Two spinless fermions in a double well, in one dimension

Two spinless fermions (ħ = m = 1) move in the continuum on the whole line, in the potential v(x) = −4 exp(−(x + 1.5)²/0.5625) − 4.5 exp(−(x − 1.5)²/0.5625). They have the softened dipolar repulsion w(r) = 0.5/(r² + 1)^(3/2). E is the lowest level, and E′ the second level.

Bounds, including those on v, orbital energies and Onsager's cost, are rounded outwards (lower ones down, upper ones up). Gaps come from the printed numbers.

Cutting the line at ±21 with Neumann conditions can only lower E, and v ≥ −0.001 outside. With one or two particles out there, their repulsion dropped and the rest bounded as below, the energy is at least −2.836 − 0.001 = −2.837 or −2 × 0.001 = −0.002. So a lower bound for |x| < 21 holds on the whole line, up to −2.837.

Inside the cuts, orbitals 1 to 4 have energies of at least −2.8359, −2.4486, −0.4418, −0.1116. Dropping w gives E ≥ −2.8359 − 2.4486 = −5.2845.

Onsager: w is positive definite, so the two particles with countercharges 0.8 and 0.8 at −1.5 and 1.5 have energy ≥ 0, self-terms included. In place of their repulsion, v gains 0.8w(|x + 1.5|) + 0.8w(|x − 1.5|), at a cost of ½(2 + 0.8² + 0.8²)w(0) + 0.64w(3) ≤ 0.831. The new levels inside the cuts give E ≥ −2.494 − 2.111 − 0.831 = −5.436, worse than dropping w.

A preliminary trial state gives E ≤ −5.26. Bazley's inequality w ≥ P[P(w + c)⁻¹P]⁻¹P − c holds for any projection P and shift c > 0. If P keeps the orbital products with energy under the cutoff −5.26 + c, all others stay at or above −5.26, and a finite matrix gives the bound. For the orbitals (1,2) alone, ⟨w⟩ ≈ 0.022 − 0.002 ≈ 0.020 would become 1/0.4950 − 2 ≈ 0.020 at c = 2. The cutoff −3.26 keeps (1,2) and (1,3), where 1/(w + 2) ≈ [[0.495, −0.002], [−0.002, 0.470]]. From unrounded entries and orbital energies, H becomes [[−5.264, 0.009], [0.009, −3.149]], which gives −5.265. The final trial state's main configurations in the first eight orbitals have these uncertified weights.
orbitals | energy | in that matrix's lowest state | in the final trial state
(1,2) | −2.8359 − 2.4486 = −5.2845 | 1.0000 | 1.0000
all others | – | under 0.0005 | under 0.0005

Rayleigh–Ritz with walls at ±21 gives upper bounds, and gaps are relative to w's effect, 0.0204.
c | cutoff | Neumann states | lower | upper | gap | time
2 | −3.26 | 2 | −5.26417 | −5.26403 | 0.69% | 50 ms
3 | −2.26 | 25 | −5.264137 | −5.264100 | 0.18% | 60 ms
5 | −0.26 | 67 | −5.264127 | −5.264116 | 0.054% | 0.099 s
So −5.264127 ≤ E ≤ −5.264116. The trial state has ⟨w⟩ ≈ 0.0202 and largest natural occupations 1.000, 1.000, under 0.001, under 0.001, with 1.00 and 1.00 particles nearest to x = −1.5 and 1.5.

The same method encloses the other states.
state | bound without w (inside the cuts) | main orbitals and weight | lower | upper | minus E
second level | −3.2777 | (1,3), 96% | −3.158990 | −3.158920 | [2.105126, 2.105207]
third level | −2.9475 | (1,4), 93% | −2.88540 | −2.88526 | [2.378716, 2.378867]

Other repulsions give:
w | E | E′ − E
0.05/(r² + 1)^(3/2) | [−5.28239, −5.28238] | [2.01814, 2.01816]
0.125/(r² + 1)^(3/2) | [−5.27933, −5.27932] | [2.03449, 2.03453]
0.25/(r² + 1)^(3/2) | [−5.27425, −5.27424] | [2.06017, 2.06025]
0.75/(r² + 1)^(3/2) | [−5.25406, −5.25405] | [2.14110, 2.14143]